A ground-state bootstrap for a spin-½ chain of period two with XXZ, ZX and X terms

Each cell n ∈ ℤ has two spins ½, with Pauli matrices (Xₙ, Yₙ, Zₙ) and (X′ₙ, Y′ₙ, Z′ₙ), and

H = Σₙ [XₙX′ₙZₙ₊₁ − 0.5 ZₙX′ₙ + 0.5 Xₙ].

Without a trial state, bound ⟨Xₙ⟩ and the energy per cell, e, in every translation-invariant ground state.

Bounds are rounded outwards (lower ones down, upper ones up). Widths and percentages come from the printed bounds.

A ground state is stationary and no local operator A can lower its energy, so ⟨[H, A]⟩ = 0 and ⟨A†[H, A]⟩ ≥ 0. For example,

[H, Xₙ] = 2i(−0.5YₙX′ₙ + Xₙ₋₁X′ₙ₋₁Yₙ),
[H, Zₙ] = 2i(−0.5Yₙ − YₙX′ₙZₙ₊₁),
[H, X′ₙ] = 0,
[H, Z′ₙ] = 2i(0.5ZₙY′ₙ − XₙY′ₙZₙ₊₁).

A semidefinite program over locally translation-invariant density matrices on five spins (ordered 1, 1′, 2, …) gives only ⟨Xₙ⟩ ≥ −1. Each line adds one equation, or the real part of one inequality, rescaled and with its strings translated to the origin. It was picked for its gain and brevity, from up to 12 violated ones tried at that step. Its value at the previous optimum and the program's new bound follow. Any last steps that gained almost nothing are left out.
- A = X₁X′₁Y₂: ⟨2X₁ + Y₁Y₂ − X₁X′₁Z₂ − X₁X′₁X₂X′₂ − 2X₁X′₁Y₂X′₂Y₃ − 2X₁X′₁Z₂X′₂Z₃⟩ = 0 (was −2.00), and now ⟨Xₙ⟩ ≥ −0.871.
- A = Z′₁ − iY′₁Z₂ − Z′₁X₂: ⟨3X₁ + 4Z₁X′₁ + X′₁Z₂ − 2X₁X₂ − 2Z₁Z₂ − 6X₁X′₁Z₂ − 2Z₁X′₁X₂ − X′₁X₂X′₂ + 2X′₁Z₂X′₂Z₃⟩ ≥ 0 (was −3.69), and now ⟨Xₙ⟩ ≥ −0.823.
- A = Z′₁ − iZ₁Y′₁: ⟨X₁ − 2Z₁X′₁ + 2X₁X′₁Z₂⟩ ≤ −2 (was −1.85), and now ⟨Xₙ⟩ ≥ −0.816.
- A = Y₁X′₁X₂: ⟨X₁X₂ + Z₁X′₁X₂ − Y₁X′₁Y₂X′₂ − 2X₁X′₁X₂X′₂X₃⟩ = 0 (was −0.68), and now ⟨Xₙ⟩ ≥ −0.801.

Starting afresh from ⟨Xₙ⟩ ≤ 1:
- A = Y₁Z′₁ − iZ₁Z′₁: ⟨2X₁ − Z₁X′₁ + 2X₁X′₁Z₂⟩ ≤ −2 (was 2.00), and now ⟨Xₙ⟩ ≤ 0.001.
- A = Z′₁ + Y₁Y′₁ − 2iZ₁Y′₁: ⟨3X₁ − 3Z₁X′₁ + Z₁Z₂ + 2X₁X′₁Z₂ + X₁X′₁X₂X′₂⟩ ≤ −4 (was −3.33), and now ⟨Xₙ⟩ ≤ −0.056.
- A = Y₁X′₁: ⟨X₁ + Z₁X′₁ + 2Z₁Z₂ − 2X₁X′₁X₂X′₂⟩ = 0 (was 0.56), and now ⟨Xₙ⟩ ≤ −0.088.

Starting afresh from e ≤ 1.270:
- A = 2Y₁ − iZ₁ − iX₁X′₁: ⟨3X₁ − 3Z₁X′₁ + 4X′₁Z₂ − Z₁Z₂ + 10X₁X′₁Z₂ − 4X₁X′₁X′₂ − X₁X′₁X₂X′₂⟩ ≤ −4 (was 16.03), and now e ≤ 0.429.
- A = 2Z′₁ + Y₁Y′₁ − 2iZ₁Y′₁: ⟨7X₁ − 10Z₁X′₁ + 4Z₁Z₂ + 10X₁X′₁Z₂ + 4X₁X′₁X₂X′₂⟩ ≤ −12 (was 13.48), and now e ≤ −0.236.
- A = Z′₁ − 2Y₁Y′₁ + iZ₁Y′₁: ⟨3X₁ − 4Z₁Z₂ + 10X₁X′₁Z₂ − 4X₁X′₁X₂X′₂⟩ ≤ −2 (was 7.27), and now e ≤ −0.699.

The state may be averaged over complex conjugation and over the Pauli strings that commute with H, which settles many equations. With the remaining ones that fit the window (for single strings A within it), and the inequalities of all A on k adjacent spins, the bounds are as follows. Widths are those of e, relative to the estimate |e| ≈ 1.25909 from the trial state below.

spins | k | equations | ⟨Xₙ⟩ | e | width / |e| | time
3 | 1 | 0 | −1 to 0.890 | −1.367 to 0.354 | 137% | 0.08 s
4 | 1 | 1 | −1 to 0.888 | −1.367 to 0.354 | 137% | 0.09 s
5 | 3 | 8 | −0.690 to −0.254 | −1.2616 to −0.947 | 25% | 0.3 s
6 | 3 | 21 | −0.688 to −0.312 | −1.2616 to −0.974 | 23% | 0.5 s
7 | 4 | 68 | −0.678 to −0.578 | −1.2616 to −1.139 | 9.7% | 10 s

A matrix-product state of bond dimension 16 has ⟨Xₙ⟩ = −0.6764 and proves e ≤ −1.25909. On seven spins:

conditions | ⟨Xₙ⟩
equations only | −0.745 to 0.745
equations, k = 1 | −0.745 to 0.593
equations, k = 2 | −0.704 to −0.231
equations, k = 3 | −0.678 to −0.377
equations, k = 4 | −0.678 to −0.578
e ≤ −1.25909 only | −0.703 to −0.640
equations, k = 4, e ≤ −1.25909 | −0.6768 to −0.6692

The interval from commutators, of width 0.100, is 1.6 times wider than the one from the trial energy, of width 0.063. On seven spins positivity alone gives e ≥ −1.2616, and commutators add nothing to these digits. Without a trial state, the best bounds are −0.678 ≤ ⟨Xₙ⟩ ≤ −0.578 and −1.2616 ≤ e ≤ −1.139. They come from the first table's row for seven spins. The programs' certificates are not printed.